Bazley's bounds for two electrons on a 3-sphere

Two electrons on the surface of a 3-sphere in ℝ⁴ have H = −½(∇₁² + ∇₂²) + V, with V = 8/r along the chord r, for unit radius. For a radius of 8 bohr the energy is E/64 hartree. E is the lowest level of symmetry ¹S, whose states are functions of r alone.

Bounds are rounded outwards (lower ones down, upper ones up). Gaps and other percentages come from the printed numbers.

Write the state as f(r) times the free state with orbital momenta 0 and 0. On f, H = K + V, and means ⟨…⟩ have the weight r²(4 − r²)^(1/2) on [0, 2]. Here Krᵏ = ¼k(k + 4) rᵏ − k(k + 1) rᵏ⁻², so Kr² = −6 + 3r² and Kr⁴ = −20r² + 8r⁴. ⟨Krᵏ⟩ = 0 and ⟨r⟩ = μ = (64/15)/π ≈ 1.358122 give ⟨r⁻¹⟩ = (5/8)μ, ⟨r²⟩ = 2, ⟨r³⟩ = (16/7)μ, ⟨r⁴⟩ = 5, ⟨r⁵⟩ = (128/21)μ, ⟨r⁶⟩ = 14, ⟨r⁷⟩ = (4096/231)μ, ⟨r⁸⟩ = 42 and ⟨r⁹⟩ = (163840/3003)μ.

K has eigenfunctions f₀ = 1, f₁ = 1 − (1/2)r² and f₂ = 1 − (4/3)r² + (1/3)r⁴, at 0, 3 and 8, and ⟨f₁²⟩ = ⟨1 − r² + (1/4)r⁴⟩ = 1 − 2 + 5/4 = 1/4 and ⟨f₂²⟩ = ⟨1 − (8/3)r² + (22/9)r⁴ − (8/9)r⁶ + (1/9)r⁸⟩ = 1 − 16/3 + 110/9 − 112/9 + 14/3 = 1/9. If P projects on the first n, Schwarz's inequality gives Bazley's V ≥ P(PV⁻¹P)⁻¹P. K plus this smaller operator is an n × n matrix with all other levels untouched, so its levels are lower bounds. V⁻¹ = r/8 needs
⟨f₀|r|f₀⟩ = ⟨r⟩ = μ
⟨f₀|r|f₁⟩ = ⟨r − (1/2)r³⟩ = μ − (8/7)μ = −(1/7)μ
⟨f₁|r|f₁⟩ = ⟨r − r³ + (1/4)r⁵⟩ = μ − (16/7)μ + (32/21)μ = (5/21)μ
⟨f₀|r|f₂⟩ = ⟨r − (4/3)r³ + (1/3)r⁵⟩ = μ − (64/21)μ + (128/63)μ = −(1/63)μ
⟨f₁|r|f₂⟩ = ⟨r − (11/6)r³ + r⁵ − (1/6)r⁷⟩ = μ − (88/21)μ + (128/21)μ − (2048/693)μ = −(5/99)μ
⟨f₂|r|f₂⟩ = ⟨r − (8/3)r³ + (22/9)r⁵ − (8/9)r⁷ + (1/9)r⁹⟩ = μ − (128/21)μ + (2816/189)μ − (32768/2079)μ + (163840/27027)μ = (15/143)μ.
Normalized, V⁻¹ ≈ [[0.1698, −0.04850, −0.008084], [−0.04850, 0.1617, −0.05144], [−0.008084, −0.05144, 0.1603]], which is inverted before rounding.
n = 1 gives the level 8/(μ) ≈ 5.890, but f₁ stays at 3, so only E ≥ 3.
For n = 2, inverting and adding K gives [[6.443, 1.933], [1.933, 9.765]], with lowest eigenvalue 8.104 − √(1.661² + 1.933²) ≈ 5.555 < 8, so E ≥ 5.555.
For n = 3, inverting and adding K gives [[6.606, 2.325, 1.080], [2.325, 10.707, 2.591], [1.080, 2.591, 15.126]], with lowest eigenvalue 5.556 < 15, so E ≥ 5.555.

From above, ⟨1/r − (1/2)r⟩ = (5/8)μ − (1/2)μ = (1/8)μ and ⟨1/r − r + (1/4)r³⟩ = (5/8)μ − μ + (4/7)μ = (11/56)μ give the Ritz matrix [[6.791, 2.716], [2.716, 11.537]], with lowest eigenvalue 9.164 − √(2.373² + 2.716²) ≈ 5.557. Here are the bounds on E, with gaps relative to V's shift of this level, about 5.56.
n | lower | upper | gap
1 | 3.000 | 6.791 | 68%
2 | 5.5552 | 5.5569 | 0.031%
4 | 5.55566 | 5.55617 | 0.0092%
8 | 5.55583 | 5.55597 | 0.0025%
16 | 5.555907 | 5.555937 | 0.00054%
32 | 5.5559258 | 5.5559321 | 0.00011%
The last step divides the gap by 0.00054/0.00011 ≈ 4.9 ≈ 2^2.3, and 91% of the rest is the lower bound's, measured from the middle of the final enclosure. Even functions miss the cusp f′(0)/f(0) = 4. Inner projections and Rayleigh–Ritz on 6 powers of r, odd ones included (20 ms), give 5.55593151232 ≤ E ≤ 5.55593151234.